# Selected configuration interaction with a rigorous bound on everything left out: 6 electrons in 5 orbitals of BCl at 1.39 Å

BCl, with its nuclei 1.39 Å apart along z. We keep 6 electrons in 5 localized RHF/cc-pVDZ orbitals, and freeze the other 16. Filled in the mean field: 1 = σ(B–Cl), 2 = πx(B–Cl), 3 = πy(B–Cl). Empty: 4 = πx*(B–Cl), 5 = σ*(B–Cl). The exchange integrals (pq|pq) listed below are rounded up, to keep the repulsion positive.

H = Σ h_pq E_pq + ½ Σ (pq|rs) (E_pq E_rs − δ_qr E_ps), where E_pq = a†_p↑ a_q↑ + a†_p↓ a_q↓. It is defined by these rounded integrals, in units of 10 millihartree, with h_pq = h_qp and (pq|rs) = (qp|rs) = (rs|pq). Any others are zero.
h11 = −387, h22 = −296, h33 = −296, h44 = −201, h55 = −196, h15 = 25, h24 = 17
(11|11) = 75, (11|22) = 52, (11|33) = 52, (11|44) = 43, (11|55) = 54, (22|22) = 51, (22|33) = 46, (22|44) = 36, (22|55) = 42, (33|33) = 51, (33|44) = 34, (33|55) = 42, (44|44) = 46, (44|55) = 41, (55|55) = 46
(12|12) = 8, (13|13) = 8, (14|14) = 2, (15|15) = 9, (23|23) = 3, (24|24) = 6, (25|25) = 3, (34|34) = 1, (35|35) = 3, (45|45) = 4
(11|15) = −4, (11|24) = −1, (22|15) = −6, (22|24) = −6, (33|15) = −6, (33|24) = −5, (44|15) = 4, (44|24) = 5, (55|24) = 1
(12|25) = −2, (12|45) = 4, (13|35) = −2, (14|25) = 1, (14|45) = 1, (15|24) = 5, (23|34) = −1

Proved bounds are rounded outwards, and the gaps between them come from the printed numbers. Means, estimates and other approximate numbers below are rounded one at a time, so a list of them can miss its exact total in the last digit, and one that shows as zero may just be small.

Let E be the lowest energy of 6 electrons with total spin 0. Diagonalizing H among a few configurations gives an upper bound, and second-order perturbation theory estimates what the others add. The aim is to turn that estimate into a lower bound, without using any matrix element between two of the others. Write n1 = E_11, T12 = E_12 + E_21 and so on.

## A cheap bound that depends only on the occupations

Let δn = n − (2, 2, 2, 0, 0), and let X_pq be δn_p for p = q and T_pq for p < q. Let W = ½ Σ (pq|rs) X_pq X_rs, summed over p ≤ q and r ≤ s. Then H − W is a one-electron operator, which is h plus the mean field's Hartree potential, less its Hartree energy and the self-interaction ½ Σ (pr|rq) E_pq:
H − W = −1243 − 80 δn1 − 33.5 δn2 − 31 δn3 − 4.5 δn4 + 47.5 δn5 − 3.5 T15 − 6 T24
Completing the square on each T in W leaves a screened repulsion between the δn alone. Rounded, with its diagonal lowered until an exact Cholesky factorization shows that W − W′ is a sum of squares, it is
W′ = 36 δn1² + 22 δn2² + 22.5 δn3² + 20.5 δn4² + 22.5 δn5² + 50 δn1 δn2 + 50 δn1 δn3 + 44 δn1 δn4 + 54 δn1 δn5 + 41 δn2 δn3 + 41 δn2 δn4 + 43 δn2 δn5 + 38 δn3 δn4 + 43 δn3 δn5 + 40 δn4 δn5
Squaring a_p ± a_q and its adjoint shows that ±T_pq is at most n_p + n_q, at most 4 − n_p − n_q, and so at most 2. Bound each T in H − W by the first of these if the mean field puts fewer than two electrons in p and q, by the second if it puts more, and otherwise by 2. Then H ≥ M, where
M = −1262 − 80 δn1 − 33.5 δn2 − 31 δn3 − 4.5 δn4 + 47.5 δn5 + W′

From here on, write the occupations in a row, and measure energies from that of the mean-field determinant 22200, which is −1219. M is −43 there, so it is a poor bound by itself. But it is positive for most occupations, and only three of the 45 ways to occupy the orbitals with this spin have M ≤ 0:
22200: −43, 22110: −11.5, 21210: −12.5

## Completing the square on the coupling

Let P project on some chosen occupations, with all their spin couplings, and Q on the rest. Take an energy L below the M of all the rest, and let D = Q (M − L) Q and C = Q H P. Then
H − L = (D + C)† D⁻¹ (D + C) + Q (H − M) Q + [P (H − L) P − C† D⁻¹ C].
The first two terms are nonnegative, so E ≥ L whenever the small matrix in brackets is. That matrix is second-order perturbation theory, with M in its denominators in place of the true energies. In each round below, the matrix in brackets was checked to be positive in exact arithmetic, and the upper bound, which is the lowest eigenvalue of PHP rounded up, was checked too. We stop if the two bounds differ by less than 1 millihartree plus 12% of the upper bound's size. Start with P as the occupations just listed.

## Round 1

P has three states. The upper bound is 0.00, and the highest L that works is −3.31. The lowest eigenvector x of the matrix in brackets has its main weights of about 0.99 on 22200.
For the main occupations outside P, the table shows the length v of the part of Hx that has them, the mean energy H̄ of that part, and how much it lowers the energy of x in perturbation theory and in the bound. The table has up to ten of them, those for which its last column is largest.

| occupations | v | H̄ | M | v²/(H̄ − L) | v²/(M − L) |
| --- | --- | --- | --- | --- | --- |
| 22020 | 1.16 | 115.0 | 30 | 0.01 | 0.04 |
| 22002 | 2.98 | 185.0 | 122 | 0.05 | 0.07 |
| 20220 | 7.77 | 117.0 | 21 | 0.50 | 2.48 |
| 20202 | 2.98 | 185.0 | 125 | 0.05 | 0.07 |
| 12201 | 2.10 | 149.0 | 89 | 0.03 | 0.05 |
| 11211 | 10.72 | 207.4 | 122.5 | 0.55 | 0.91 |
| 10221 | 1.05 | 275.0 | 159 | 0.00 | 0.01 |
| 02220 | 1.99 | 225.0 | 158 | 0.02 | 0.02 |
| 02202 | 8.94 | 293.0 | 230 | 0.27 | 0.34 |
| 01212 | 1.05 | 354.0 | 266.5 | 0.00 | 0.00 |

Summed over everything outside P, with unrounded values, the energy of x is lowered by about 1.48 in perturbation theory and by 4.01 in the bound.
In the table, the difference is largest for 20220, so move that into P.

## Round 2

P has four states. The upper bound is −0.31, and the highest L that works is −1.58. The lowest eigenvector x of the matrix in brackets has its main weights of about 1.00 on 22200.

| occupations | v | H̄ | M | v²/(H̄ − L) | v²/(M − L) |
| --- | --- | --- | --- | --- | --- |
| 22020 | 0.89 | 115.0 | 30 | 0.01 | 0.03 |
| 22002 | 2.99 | 185.0 | 122 | 0.05 | 0.07 |
| 20202 | 2.79 | 185.0 | 125 | 0.04 | 0.06 |
| 12201 | 1.63 | 149.0 | 89 | 0.02 | 0.03 |
| 11211 | 9.43 | 207.6 | 122.5 | 0.43 | 0.72 |
| 10221 | 0.99 | 275.0 | 159 | 0.00 | 0.01 |
| 02220 | 1.58 | 225.0 | 158 | 0.01 | 0.02 |
| 02202 | 8.98 | 293.0 | 230 | 0.27 | 0.35 |
| 01212 | 0.33 | 354.0 | 266.5 | 0.00 | 0.00 |
| 00222 | 0.47 | 428.0 | 306 | 0.00 | 0.00 |

Summed over everything outside P, with unrounded values, the energy of x is lowered by about 0.83 in perturbation theory and by 1.28 in the bound.
In the table, the difference is largest for 11211 and 02202, so move those into P.

## Round 3

P has seven states. The upper bound is −0.99, and the highest L that works is −1.21. The lowest eigenvector x of the matrix in brackets has its main weights of about 0.99 on 22200.

| occupations | v | H̄ | M | v²/(H̄ − L) | v²/(M − L) |
| --- | --- | --- | --- | --- | --- |
| 22020 | 0.88 | 115.0 | 30 | 0.01 | 0.02 |
| 22002 | 2.76 | 185.0 | 122 | 0.04 | 0.06 |
| 20202 | 2.84 | 185.0 | 125 | 0.04 | 0.06 |
| 20022 | 0.16 | 340.0 | 186 | 0.00 | 0.00 |
| 12201 | 1.25 | 149.0 | 89 | 0.01 | 0.02 |
| 12021 | 0.06 | 273.0 | 168 | 0.00 | 0.00 |
| 10221 | 1.93 | 275.0 | 159 | 0.01 | 0.02 |
| 02220 | 1.74 | 225.0 | 158 | 0.01 | 0.02 |
| 01212 | 0.72 | 354.0 | 266.5 | 0.00 | 0.00 |
| 00222 | 1.07 | 428.0 | 306 | 0.00 | 0.00 |

Summed over everything outside P, with unrounded values, the energy of x is lowered by about 0.13 in perturbation theory and by 0.22 in the bound.
In the table, the difference is largest for 22020, 22002, 20202, 12201, 10221 and 02220, so move those into P.

## Round 4

P has 13 states. The upper bound is −1.11, and the highest L that works is −1.12. The lowest eigenvector x of the matrix in brackets has its main weights of about 0.99 on 22200.

Summed over everything outside P, with unrounded values, the energy of x is lowered by about 0.00 in perturbation theory and by 0.01 in the bound.
The two bounds are now close, so stop here.

## Result

So −1220.12 ≤ E ≤ −1220.11 is proved for this Hamiltonian. The window is 0.01 wide (about 0.10 millihartree), against the 1.11 by which the upper bound lies below the mean-field determinant. Diagonalizing in floating point gives E ≈ −1220.12, which isn't part of the proof.

# The same method for 6 electrons in 5 orbitals of BCl at 2.10 Å

BCl, with its nuclei 2.10 Å apart along z. We keep 6 electrons in 5 localized RHF/cc-pVDZ orbitals, and freeze the other 16. Filled in the mean field: 1 = σ(B–Cl), 2 = px(Cl), 3 = py(Cl). Empty: 4 = px(B), 5 = σ*(B–Cl). The exchange integrals (pq|pq) listed below are rounded up, to keep the repulsion positive.

H = Σ h_pq E_pq + ½ Σ (pq|rs) (E_pq E_rs − δ_qr E_ps), where E_pq = a†_p↑ a_q↑ + a†_p↓ a_q↓. It is defined by these rounded integrals, in units of 5 millihartree, with h_pq = h_qp and (pq|rs) = (qp|rs) = (rs|pq). Any others are zero.
h11 = −584, h22 = −534, h33 = −534, h44 = −310, h55 = −376, h15 = 78, h24 = 36
(11|11) = 114, (11|22) = 88, (11|33) = 88, (11|44) = 66, (11|55) = 87, (22|22) = 100, (22|33) = 90, (22|44) = 50, (22|55) = 66, (33|33) = 100, (33|44) = 48, (33|55) = 66, (44|44) = 94, (44|55) = 80, (55|55) = 90
(12|12) = 8, (13|13) = 8, (14|14) = 2, (15|15) = 20, (23|23) = 6, (24|24) = 5, (25|25) = 3, (34|34) = 1, (35|35) = 3, (45|45) = 5
(11|15) = −12, (11|24) = −4, (22|15) = −18, (22|24) = −11, (33|15) = −18, (33|24) = −9, (44|15) = 15, (44|24) = 8, (55|15) = 7, (55|24) = 3
(12|25) = −3, (12|45) = 3, (13|35) = −3, (14|25) = 1, (14|45) = 2, (15|24) = 7, (23|34) = −1

Let E be the lowest energy of 6 electrons with total spin 0.

## A cheap bound that depends only on the occupations

Let δn = n − (2, 2, 2, 0, 0), and let X_pq be δn_p for p = q and T_pq for p < q. Let W = ½ Σ (pq|rs) X_pq X_rs, summed over p ≤ q and r ≤ s. Then H − W is a one-electron operator, which is h plus the mean field's Hartree potential, less its Hartree energy and the self-interaction ½ Σ (pr|rq) E_pq:
H − W = −2004 − 80 δn1 − 39 δn2 − 37 δn3 − 35.5 δn4 + 1.5 δn5 − 13.5 T15 − 10 T24
Completing the square on each T in W leaves a screened repulsion between the δn alone. Rounded, with its diagonal lowered until an exact Cholesky factorization shows that W − W′ is a sum of squares, it is
W′ = 52.5 δn1² + 36.5 δn2² + 39.5 δn3² + 39 δn4² + 42.5 δn5² + 78 δn1 δn2 + 77 δn1 δn3 + 75 δn1 δn4 + 91 δn1 δn5 + 69 δn2 δn3 + 69 δn2 δn4 + 73 δn2 δn5 + 64 δn3 δn4 + 73 δn3 δn5 + 74 δn4 δn5
Squaring a_p ± a_q and its adjoint shows that ±T_pq is at most n_p + n_q, at most 4 − n_p − n_q, and so at most 2. Bound each T in H − W by the first of these if the mean field puts fewer than two electrons in p and q, by the second if it puts more, and otherwise by 2. Then H ≥ M, where
M = −2051 − 80 δn1 − 39 δn2 − 37 δn3 − 35.5 δn4 + 1.5 δn5 + W′

From here on, write the occupations in a row, and measure energies from that of the mean-field determinant 22200, which is −1970. M is −81 there, so it is a poor bound by itself. But it is positive for most occupations, and only twelve of the 45 ways to occupy the orbitals with this spin have M ≤ 0:
22200: −81, 22110: −65, 22101: −33.5, 22020: −20, 22011: −1.5, 21210: −71, 21201: −34.5, 21120: −41, 21111: −17.5, 20220: −48, 20211: −19.5, 12210: −20

## Completing the square on the coupling

In each round below, the matrix in brackets was checked to be positive in exact arithmetic, and the upper bound, which is the lowest eigenvalue of PHP rounded up, was checked too. Start with P as the occupations just listed.

## Round 1

P has 13 states. The upper bound is −0.13, and the highest L that works is −19.42. The lowest eigenvector x of the matrix in brackets has its main weights of about 0.65 on 22200 and 0.35 on 21210.

| occupations | v | H̄ | M | v²/(H̄ − L) | v²/(M − L) |
| --- | --- | --- | --- | --- | --- |
| 22002 | 2.37 | 188.0 | 32 | 0.03 | 0.11 |
| 21012 | 1.77 | 355.0 | 54 | 0.01 | 0.04 |
| 20202 | 2.44 | 188.0 | 24 | 0.03 | 0.14 |
| 12201 | 6.50 | 123.0 | 4.5 | 0.30 | 1.77 |
| 12021 | 0.79 | 395.0 | 71.5 | 0.00 | 0.01 |
| 11211 | 36.37 | 218.3 | 18.5 | 5.56 | 34.88 |
| 10221 | 8.10 | 395.0 | 45.5 | 0.16 | 1.01 |
| 02220 | 1.58 | 236.0 | 74 | 0.01 | 0.03 |
| 02202 | 16.13 | 236.0 | 98 | 1.02 | 2.22 |
| 01212 | 11.82 | 362.0 | 116 | 0.37 | 1.03 |

Summed over everything outside P, with unrounded values, the energy of x is lowered by about 7.48 in perturbation theory and by 41.23 in the bound.
In the table, the difference is largest for 11211, so move that into P.

## Round 2

P has 15 states. The upper bound is −1.07, and the highest L that works is −8.45. The lowest eigenvector x of the matrix in brackets has its main weights of about 1.00 on 22110.
So L is now limited by a state that is unlike the mean field. What lowers it most is its coupling to 12111, whose M is 31.95 above L.

| occupations | v | H̄ | M | v²/(H̄ − L) | v²/(M − L) |
| --- | --- | --- | --- | --- | --- |
| 21102 | 0.30 | 184.0 | 21 | 0.00 | 0.00 |
| 20112 | 2.99 | 349.0 | 42 | 0.03 | 0.18 |
| 12111 | 43.92 | 212.4 | 23.5 | 8.73 | 60.37 |
| 11121 | 14.46 | 390.8 | 51.5 | 0.52 | 3.49 |
| 02112 | 19.96 | 356.0 | 120 | 1.09 | 3.10 |
| 01122 | 1.21 | 568.0 | 152 | 0.00 | 0.01 |

Summed over everything outside P, with unrounded values, the energy of x is lowered by about 10.38 in perturbation theory and by 67.16 in the bound.
In the table, the difference is largest for 12111, so move that into P.

## Round 3

P has 17 states. The upper bound is −1.07, and the highest L that works is −6.80. The lowest eigenvector x of the matrix in brackets has its main weights of about 0.95 on 22200, 0.03 on 20220 and 0.02 on 11211.

| occupations | v | H̄ | M | v²/(H̄ − L) | v²/(M − L) |
| --- | --- | --- | --- | --- | --- |
| 22002 | 2.93 | 188.0 | 32 | 0.04 | 0.22 |
| 21012 | 0.42 | 355.0 | 54 | 0.00 | 0.00 |
| 20202 | 2.68 | 188.0 | 24 | 0.04 | 0.23 |
| 20022 | 0.50 | 606.0 | 89 | 0.00 | 0.00 |
| 12201 | 0.77 | 123.0 | 4.5 | 0.00 | 0.05 |
| 10221 | 18.91 | 395.0 | 45.5 | 0.89 | 6.84 |
| 02220 | 1.22 | 236.0 | 74 | 0.01 | 0.02 |
| 02202 | 18.05 | 236.0 | 98 | 1.34 | 3.11 |
| 01212 | 8.47 | 362.0 | 116 | 0.19 | 0.58 |
| 00222 | 5.19 | 572.0 | 147 | 0.05 | 0.18 |

Summed over everything outside P, with unrounded values, the energy of x is lowered by about 2.57 in perturbation theory and by 11.23 in the bound.
In the table, the difference is largest for 10221 and 02202, so move those into P.

## Round 4

P has 19 states. The upper bound is −2.66, and the highest L that works is −4.76. The lowest eigenvector x of the matrix in brackets has its main weights of about 0.96 on 22200 and 0.02 on 02202.

Summed over everything outside P, with unrounded values, the energy of x is lowered by about 0.63 in perturbation theory and by 4.70 in the bound.
More rounds would narrow the window further, at the cost of a larger matrix. But we allow only four rounds, or five if the fourth is limited by a state that is unlike the mean field.

## Result

So −1974.76 ≤ E ≤ −1972.66 is proved for this Hamiltonian. The window is 2.10 wide (about 11 millihartree), against the 2.66 by which the upper bound lies below the mean-field determinant. Diagonalizing in floating point gives E ≈ −1972.84, which isn't part of the proof.

# The same method for 6 electrons in 5 orbitals of disulfane

Disulfane (H₂S₂, SMILES SS, with its heavy atoms numbered from the left). Bond lengths in Å: S1–S2 2.04; S2–H4 1.34. We keep 6 electrons in 5 localized RHF/def2-SVP orbitals, and freeze the other 28. Filled in the mean field: 1 = σ(S2–H4), 2 = σ(S1–S2), 3 = sp(S1). Empty: 4 = σ*(S1–S2), 5 = σ*(S2–H4). The exchange integrals (pq|pq) listed below are rounded up, to keep the repulsion positive.

H = Σ h_pq E_pq + ½ Σ (pq|rs) (E_pq E_rs − δ_qr E_ps), where E_pq = a†_p↑ a_q↑ + a†_p↓ a_q↓. It is defined by these rounded integrals, in units of 10 millihartree, with h_pq = h_qp and (pq|rs) = (qp|rs) = (rs|pq). Any others are zero.
h11 = −243, h22 = −263, h33 = −236, h44 = −191, h55 = −165, h12 = −14, h13 = 1, h14 = 8, h15 = −9, h23 = −22, h24 = −3, h25 = −5, h34 = −14, h35 = 1, h45 = 4
(11|11) = 64, (11|22) = 34, (11|33) = 20, (11|44) = 32, (11|55) = 55, (22|22) = 56, (22|33) = 35, (22|44) = 45, (22|55) = 33, (33|33) = 58, (33|44) = 36, (33|55) = 20, (44|44) = 41, (44|55) = 32, (55|55) = 52
(12|12) = 2, (13|13) = 1, (14|14) = 2, (15|15) = 13, (23|23) = 3, (24|24) = 11, (25|25) = 2, (34|34) = 5, (45|45) = 2
(11|12) = 1, (11|13) = −1, (11|14) = −1, (11|15) = −4, (11|23) = 1, (11|24) = −8, (11|25) = 2, (11|34) = 3, (11|45) = −1, (22|12) = 2, (22|14) = −2, (22|15) = 6, (22|23) = 4, (22|25) = 1, (22|34) = 5, (22|45) = −1, (33|14) = −2, (33|15) = 2, (33|24) = 10, (33|34) = −2, (33|45) = −1, (44|12) = 1, (44|14) = −1, (44|15) = 5, (44|23) = 2, (44|34) = 3, (55|13) = −1, (55|15) = −5, (55|23) = 1, (55|24) = −7, (55|25) = 2, (55|34) = 3
(12|14) = −1, (12|15) = 1, (12|24) = −1, (12|25) = 1, (12|45) = −1, (14|25) = −1, (14|45) = 1, (15|24) = −3, (15|25) = −1, (15|34) = 1, (23|24) = 1, (23|34) = 3, (24|25) = −1, (24|34) = −1, (25|45) = −1

Let E be the lowest energy of 6 electrons with total spin 0.

## A cheap bound that depends only on the occupations

Let δn = n − (2, 2, 2, 0, 0), and let X_pq be δn_p for p = q and T_pq for p < q. Let W = ½ Σ (pq|rs) X_pq X_rs, summed over p ≤ q and r ≤ s. Then H − W is a one-electron operator, which is h plus the mean field's Hartree potential, less its Hartree energy and the self-interaction ½ Σ (pr|rq) E_pq:
H − W = −995 − 48 δn1 − 50 δn2 − 43.5 δn3 + 4.5 δn4 + 16.5 δn5 − 9 T12 − 0.5 T13 − 0.5 T14 + 2.5 T15 − 13.5 T23 + 0.5 T24 − T25 − 3 T34 + T35 − 1.5 T45
Completing the square on each T in W leaves a screened repulsion between the δn alone. Rounded, with its diagonal lowered until an exact Cholesky factorization shows that W − W′ is a sum of squares, it is
W′ = 25.5 δn1² + 22 δn2² + 21.5 δn3² + 18 δn4² + 20 δn5² + 33 δn1 δn2 + 29 δn1 δn3 + 33 δn1 δn4 + 44 δn1 δn5 + 32 δn2 δn3 + 39 δn2 δn4 + 34 δn2 δn5 + 34 δn3 δn4 + 29 δn3 δn5 + 33 δn4 δn5
Squaring a_p ± a_q and its adjoint shows that ±T_pq is at most n_p + n_q, at most 4 − n_p − n_q, and so at most 2. Bound each T in H − W by the first of these if the mean field puts fewer than two electrons in p and q, by the second if it puts more, and otherwise by 2. Then H ≥ M, where
M = −1012 − 38.5 δn1 − 27.5 δn2 − 29.5 δn3 + 3 δn4 + 15 δn5 + W′

From here on, write the occupations in a row, and measure energies from that of the mean-field determinant 22200, which is −962. M is −50 there, so it is a poor bound by itself. But it is positive for most occupations, and only three of the 45 ways to occupy the orbitals with this spin have M ≤ 0:
22200: −50, 22110: −12, 21210: −18.5

## Completing the square on the coupling

In each round below, the matrix in brackets was checked to be positive in exact arithmetic, and the upper bound, which is the lowest eigenvalue of PHP rounded up, was checked too. Start with P as the occupations just listed.

## Round 1

P has three states. The upper bound is −0.05, and the highest L that works is −9.72. The lowest eigenvector x of the matrix in brackets has its main weights of about 1.00 on 22200.

| occupations | v | H̄ | M | v²/(H̄ − L) | v²/(M − L) |
| --- | --- | --- | --- | --- | --- |
| 22101 | 1.41 | 88.0 | 7 | 0.02 | 0.12 |
| 22020 | 5.32 | 143.0 | 37 | 0.19 | 0.61 |
| 21201 | 1.39 | 81.0 | 0.5 | 0.02 | 0.19 |
| 21120 | 2.05 | 113.0 | 14.5 | 0.03 | 0.17 |
| 20220 | 10.93 | 121.0 | 15 | 0.91 | 4.83 |
| 20202 | 2.01 | 200.0 | 67 | 0.02 | 0.05 |
| 12201 | 2.98 | 81.0 | 5 | 0.10 | 0.60 |
| 12111 | 2.31 | 143.5 | 43 | 0.03 | 0.10 |
| 11211 | 5.30 | 145.7 | 35.5 | 0.18 | 0.62 |
| 02202 | 12.98 | 142.0 | 63 | 1.11 | 2.32 |

Summed over everything outside P, with unrounded values, the energy of x is lowered by about 2.67 in perturbation theory and by 9.75 in the bound.
In the table, the difference is largest for 20220 and 02202, so move those into P.

## Round 2

P has five states. The upper bound is −2.19, and the highest L that works is −5.83. The lowest eigenvector x of the matrix in brackets has its main weights of about 0.96 on 22200 and 0.02 on 20220.

| occupations | v | H̄ | M | v²/(H̄ − L) | v²/(M − L) |
| --- | --- | --- | --- | --- | --- |
| 22101 | 1.39 | 88.0 | 7 | 0.02 | 0.15 |
| 22020 | 5.14 | 143.0 | 37 | 0.18 | 0.62 |
| 21201 | 1.24 | 81.0 | 0.5 | 0.02 | 0.24 |
| 21120 | 5.58 | 113.0 | 14.5 | 0.26 | 1.53 |
| 12201 | 2.93 | 81.0 | 5 | 0.10 | 0.79 |
| 12111 | 2.44 | 143.5 | 43 | 0.04 | 0.12 |
| 11220 | 2.10 | 118.0 | 30.5 | 0.04 | 0.12 |
| 11211 | 4.37 | 140.9 | 35.5 | 0.13 | 0.46 |
| 11202 | 2.71 | 147.0 | 50.5 | 0.05 | 0.13 |
| 00222 | 2.67 | 267.0 | 124 | 0.03 | 0.05 |

Summed over everything outside P, with unrounded values, the energy of x is lowered by about 0.91 in perturbation theory and by 4.37 in the bound.
In the table, the difference is largest for 22020, 21120, 12201 and 11211, so move those into P.

## Round 3

P has ten states. The upper bound is −2.73, and the highest L that works is −4.05. The lowest eigenvector x of the matrix in brackets has its main weights of about 0.97 on 22200.

| occupations | v | H̄ | M | v²/(H̄ − L) | v²/(M − L) |
| --- | --- | --- | --- | --- | --- |
| 22101 | 1.31 | 88.0 | 7 | 0.02 | 0.16 |
| 21201 | 2.01 | 81.0 | 0.5 | 0.05 | 0.89 |
| 20211 | 1.25 | 148.0 | 36 | 0.01 | 0.04 |
| 20202 | 1.74 | 200.0 | 67 | 0.01 | 0.04 |
| 12111 | 2.27 | 143.5 | 43 | 0.03 | 0.11 |
| 11220 | 1.42 | 118.0 | 30.5 | 0.02 | 0.06 |
| 11202 | 2.61 | 147.0 | 50.5 | 0.05 | 0.12 |
| 10221 | 0.98 | 204.0 | 68 | 0.00 | 0.01 |
| 02220 | 1.54 | 163.0 | 75 | 0.01 | 0.03 |
| 00222 | 2.37 | 267.0 | 124 | 0.02 | 0.04 |

Summed over everything outside P, with unrounded values, the energy of x is lowered by about 0.24 in perturbation theory and by 1.54 in the bound.
In the table, the difference is largest for 21201, so move that into P.

## Round 4

P has eleven states. The upper bound is −2.76, and the highest L that works is −3.68. The lowest eigenvector x of the matrix in brackets has its main weights of about 0.97 on 22200.

Summed over everything outside P, with unrounded values, the energy of x is lowered by about 0.28 in perturbation theory and by 1.17 in the bound.
More rounds would narrow the window further, at the cost of a larger matrix. But we allow only four rounds, or five if the fourth is limited by a state that is unlike the mean field.

## Result

So −965.68 ≤ E ≤ −964.76 is proved for this Hamiltonian. The window is 0.92 wide (about 9.2 millihartree), against the 2.76 by which the upper bound lies below the mean-field determinant. Diagonalizing in floating point gives E ≈ −964.99, which isn't part of the proof.